Ising model on the two-sublattice honeycomb lattice, with J₁, J₂′ and J₃

The infinite two-sublattice honeycomb lattice consists of the integer points (x, y) with x − y ≡ 1 (type A) or 2 (type B) mod 3, with metric R² = x² + xy + y². Each site has a spin σ = ±1, and H = Σ J σᵢσⱼ, counting each pair once, with couplings labelled by symmetry class.

class | R² | example | pairs per site
1 | 1 | (1,0) to (0,1), A–B | 3/2
2′ | 3 | (2,0) to (0,1), B–B | 3/2
3 | 4 | (1,0) to (−1,0), A–B | 3/2

Bound the ground-state energy per site, E₀, for (J₁, J₂′, J₃) = (2, 2, 1), (4, 1, −1) and (−4, 1, 1).

With spatial averages C = ⟨σᵢσⱼ⟩, the energy per site is E = (3/2)J₁C₁ + (3/2)J₂′C₂′ + (3/2)J₃C₃. An inequality that holds in every state of a small cluster can be averaged over all the cluster's symmetry images. That makes it a linear constraint on these moments in any configuration, periodic or not. Below, a, b, c, … are the values on a cluster's sites, in order, and brackets give the classes of their pairs. Each step adds a constraint that the last optimum violates, and minimizes E again. The steps were picked from a wider search, with the final certificate known.

For (2, 2, 1), E = 3C₁ + 3C₂′ + (3/2)C₃. Term by term, E ≥ −15/2 at the moments (C₁, C₂′, C₃) = (−1, −1, −1).
On the right triangle a (−1,0), b (1,0), c (0,1) [bc in class 1; ac in 2′; ab in 3], ⟨(a+b+c)²⟩ = 3 + 2C₁ + 2C₂′ + 2C₃ ≥ 1, as the sum is odd, so L₁ = 1 + C₁ + C₂′ + C₃ ≥ 0. It was −2 at the last optimum; now linear programming gives E ≥ −9/2 at (−1, −1, 1).
On the triangle a (1,0), b (2,0), c (0,1) [ab, ac in 1; bc in 2′], (a+b+c)² ≥ 1 gives L₂ = 1 + 2C₁ + C₂′ ≥ 0. It was −2; now E ≥ −3 at (0, −1, 0).
On (1,−1), (2,0), (0,1) [all pairs in class 2′], (a+b+c)² ≥ 1 gives L₃ = 1 + 3C₂′ ≥ 0. It was −2; now E ≥ −5/2 at (−1/3, −1/3, −1/3).
The certificate is E + 5/2 = (3/2)L₁ + (3/4)L₂ + (1/4)L₃, in which no term is negative. From above, a search of periodic cells suggests σ = +1 only at (2,0), (0,1), with periods (3,0), (0,3) (6-site √3×√3 cell). Per cell 6 of 9, 6 of 9 and 6 of 9 pairs are antiparallel, which matches the optimum, so E₀ = −5/2.
Relative to the ordering energy (a uniformly random configuration’s energy minus this one’s), 5/2, the gap went 200%, 80%, 20%, 0, and dropping one constraint reopens it to 40% (L₁), 40% (L₂) or 20% (L₃). For general couplings the multipliers are 3J₃/2 on L₁, (3J₁ − 3J₃)/4 on L₂ and (2J₂′ − J₁ − J₃)/4 on L₃. Varying J₂′ alone, the proof holds for J₂′ ≥ 3/2. Below 3/2 the structure is beaten by σ = +1 on type A and σ = −1 on type B, with moments (−1, 1, −1).

For (4, 1, −1), E = 6C₁ + (3/2)C₂′ − (3/2)C₃. With L₁ to L₃, E ≥ −6 at (−1, 1, 1).
On the sites of L₁, (b+c−a)² ≥ 1 gives L₄ = 1 + C₁ − C₂′ − C₃ ≥ 0. It was −2; now E ≥ −4 at (−1/3, −1/3, 1).
The certificate is E + 4 = (5/2)L₂ + L₄ + (1/2)(1 − C₃). Take σ = −1 only where x + y ≡ 0 mod 2 (4-site cell). Per cell 4 of 6, 4 of 6 and 0 of 6 pairs are antiparallel, which matches the optimum, so E₀ = −4.
Relative to the ordering energy, 4, the gap went 50%, 0, and dropping one constraint reopens it to 75% (L₂) or 50% (L₄). As C₁ = −1/3 + (1/3)L₂ + (1/3)L₄ − (1/3)(1 − C₃), any configuration within ε of E₀ has −1/3 − (2/3)ε ≤ C₁ ≤ −1/3 + (1/3)ε.

For (−4, 1, 1), E = −6C₁ + (3/2)C₂′ + (3/2)C₃. With L₁ to L₄, E ≥ −8 at (1, −1/3, −1).
On the sites of L₂, (b+c−a)² ≥ 1 gives L₅ = 1 − 2C₁ + C₂′ ≥ 0. It was −4/3; now E ≥ −6 at (1, 1, −1).
On the sites of L₁, (a+b−c)² ≥ 1 gives L₆ = 1 − C₁ − C₂′ + C₃ ≥ 0. It was −2; now E ≥ −4 at (1/3, −1/3, −1).
The certificate is E + 4 = (5/2)L₅ + L₆ + (1/2)(1 + C₃). Take σ = −1 only where x − y ≡ 1, 2 mod 6 (4-site cell). Per cell 2 of 6, 4 of 6 and 6 of 6 pairs are antiparallel, which matches the optimum, so E₀ = −4.
Relative to the ordering energy, 4, the gap went 100%, 50%, 0, and dropping one constraint reopens it to 75% (L₅) or 50% (L₆). The simpler choice of σ = +1 everywhere has moments (1, 1, 1), so the certificate's nonzero term is 1 + C₃ = 2, and it lies (1/2)·2 = 1 above the lower bound.

The searches whose results were kept took 0.6 s.